The mixture A₅B₂C₂ in a one-dimensional trap, with contact forces

Five bosons A of mass 6, two bosons B of mass 2 and two bosons C of mass 1 move in ℝ, each with p²/2m + ½mx² (ħ = ω = 1). A pair at distance r has V = 0.1δ(r) for AA, V = 0.1δ(r) for AB, V = −0.1δ(r) for AC, V = −0.1δ(r) for BB, V = −0.2δ(r) for BC and V = −0.2δ(r) for CC. E is the ground-state energy.

Bounds, including those on the pairs' levels, are rounded outwards (lower ones down, upper ones up). The gap and percentages come from the printed numbers.

The total mass is 30 + 4 + 2 = 36. Post's identity makes H − 1/2 a sum of pair terms ½wp² + ½kr² + V, with k = mm′/36 and w = (m + m′)²/(36mm′). For gδ(r) the lowest level is η√(wk), where 2Γ(¾ − η/2)/Γ(¼ − η/2) = −γ and γ = g/(w³k)^¼.
pair | number | k | w | √(wk) | γ | η | level ≥
AA | 10 | 1 | 1/9 | 0.3333 | 0.5196 | 0.7410 | 0.2469
AB | 10 | 1/3 | 4/27 | 0.2222 | 0.5511 | 0.7527 | 0.1672
AC | 10 | 1/6 | 49/216 | 0.1944 | −0.4761 | 0.1752 | 0.0340
BB | 1 | 1/9 | 1/9 | 0.1111 | −0.9000 | −0.2285 | −0.0254
BC | 4 | 1/18 | 1/8 | 0.08333 | −1.9596 | −1.8603 | −0.1551
CC | 1 | 1/36 | 1/9 | 0.05556 | −2.5456 | −3.2028 | −0.1780
So E ≥ 0.5 + 10 × 0.2469 + 10 × 0.1672 + 10 × 0.0340 − 0.0254 − 4 × 0.1551 − 0.1780 = 4.1572.

The internal kinetic energy of A₅, B₂ and C₂ can be reshared, since any normalized mix of pᵢ − P/N, pⱼ − P′/N′ and two species' relative momentum is conjugate to r, with P and P′ their total momenta. A share s from N bosons of total mass M gives like pairs w = 4s/M, and n unlike pairs √w = Σ√(s(N − 1)²/Mn) + √((M + M′)²/36MM′n). A gives 0.75 (was 5/6) to AA, 0.1 (was 1/9) to AB and 0.15 (was 1/18) to AC; B gives 0.44 (was 5/6) to AB, 0.2 (was 1/9) to BB and 0.36 (was 1/18) to BC; C gives 0.52 (was 5/6) to AC, 0.31 (was 1/9) to BC and 0.17 (was 1/18) to CC (0.097 s to optimize).
pair | w, rounded down | √(wk) | γ | η | level ≥
AA | 0.75 × 2/15 ≥ 0.10000 | 0.3162 | 0.5623 | 0.7568 | 0.2393
AB | [√(0.1 × 4/75) + √(0.44 × 1/40) + √(289/10800)]² ≥ 0.11661 | 0.1972 | 0.6595 | 0.7909 | 0.1559
AC | [√(0.15 × 4/75) + √(0.52 × 1/20) + √(32/675)]² ≥ 0.21941 | 0.1912 | −0.4882 | 0.1653 | 0.0316
BB | 0.2 × 1 ≥ 0.20000 | 0.1491 | −0.5791 | 0.0881 | 0.0131
BC | [√(0.36 × 1/16) + √(0.31 × 1/8) + √(1/32)]² ≥ 0.27418 | 0.12342 | −1.08723 | −0.44807 | −0.0554
CC | 0.17 × 2 ≥ 0.34000 | 0.09718 | −1.1003 | −0.4644 | −0.0452
Now E ≥ 0.5 + 10 × 0.2393 + 10 × 0.1559 + 10 × 0.0316 + 0.0131 − 4 × 0.0554 − 0.0452 = 4.5143.

From above take exp(−½Σar²), with a = 0.77 for AA, 0.25 for AB, 0.22 for AC, 0.18 for BB, 0.13 for BC and 0.082 for CC. A pair has ⟨r²⟩ = (1/2)R and ⟨δ⟩ = 1/√(πR), where R is its resistance in a network of conductances a. Modes within A have stiffness 5 × 0.77 + 2 × 0.25 + 2 × 0.22 = 4.79, within B have stiffness 5 × 0.25 + 2 × 0.18 + 2 × 0.13 = 1.87 and within C have stiffness 5 × 0.22 + 2 × 0.13 + 2 × 0.082 = 1.524. Energies are rounded up.
pair | R | (1/4)a(1/m + 1/m′) | (1/4)kR | ⟨V⟩ | all such pairs
AA | 2/4.79 ≈ 0.41754 | 0.06417 | 0.10439 | 0.08732 | 2.55880
AB | (4/5)/4.79 + (1/2)/1.87 + 1/2.9206 ≈ 0.7768 | 0.04167 | 0.06474 | 0.06402 | 1.70430
AC | (4/5)/4.79 + (1/2)/1.524 + 1/2.63046 ≈ 0.87526 | 0.06417 | 0.03647 | −0.06030 | 0.40340
BB | 2/1.87 ≈ 1.0695 | 0.04500 | 0.02971 | −0.05455 | 0.02016
BC | (1/2)/1.87 + (1/2)/1.524 + 1/1.690 ≈ 1.187 | 0.04875 | 0.01649 | −0.10356 | −0.15328
CC | 2/1.524 ≈ 1.31234 | 0.04100 | 0.00912 | −0.09849 | −0.04837
With the centre of mass, E ≤ 4.9851.

So 4.5143 ≤ E ≤ 4.9851. The gap 0.4708 is 18% of the trial state's Σ|⟨V⟩| = 2.68, and resharing closed 43% of Post's. Gaussians of the unrounded widths overshoot the reshared levels by totals of 0.1228 for AA, 0.1039 for AB, 0.0724 for AC, 0.0088 for BB, 0.1043 for BC and 0.0206 for CC, leaving 0.0380 for the trial state's extra kinetic energy and rounding. Repulsion wins, as E is above the free 4.5.

Changing only AB gives:
V for AB | A's share to AB | Post | reshared | upper
−0.1δ(r) | 0.25 | 2.734 | 3.076 | 3.570
0.05δ(r) | 0.1 | 3.906 | 4.263 | 4.658
0.2δ(r) | 0.14 | 4.526 | 4.868 | 5.596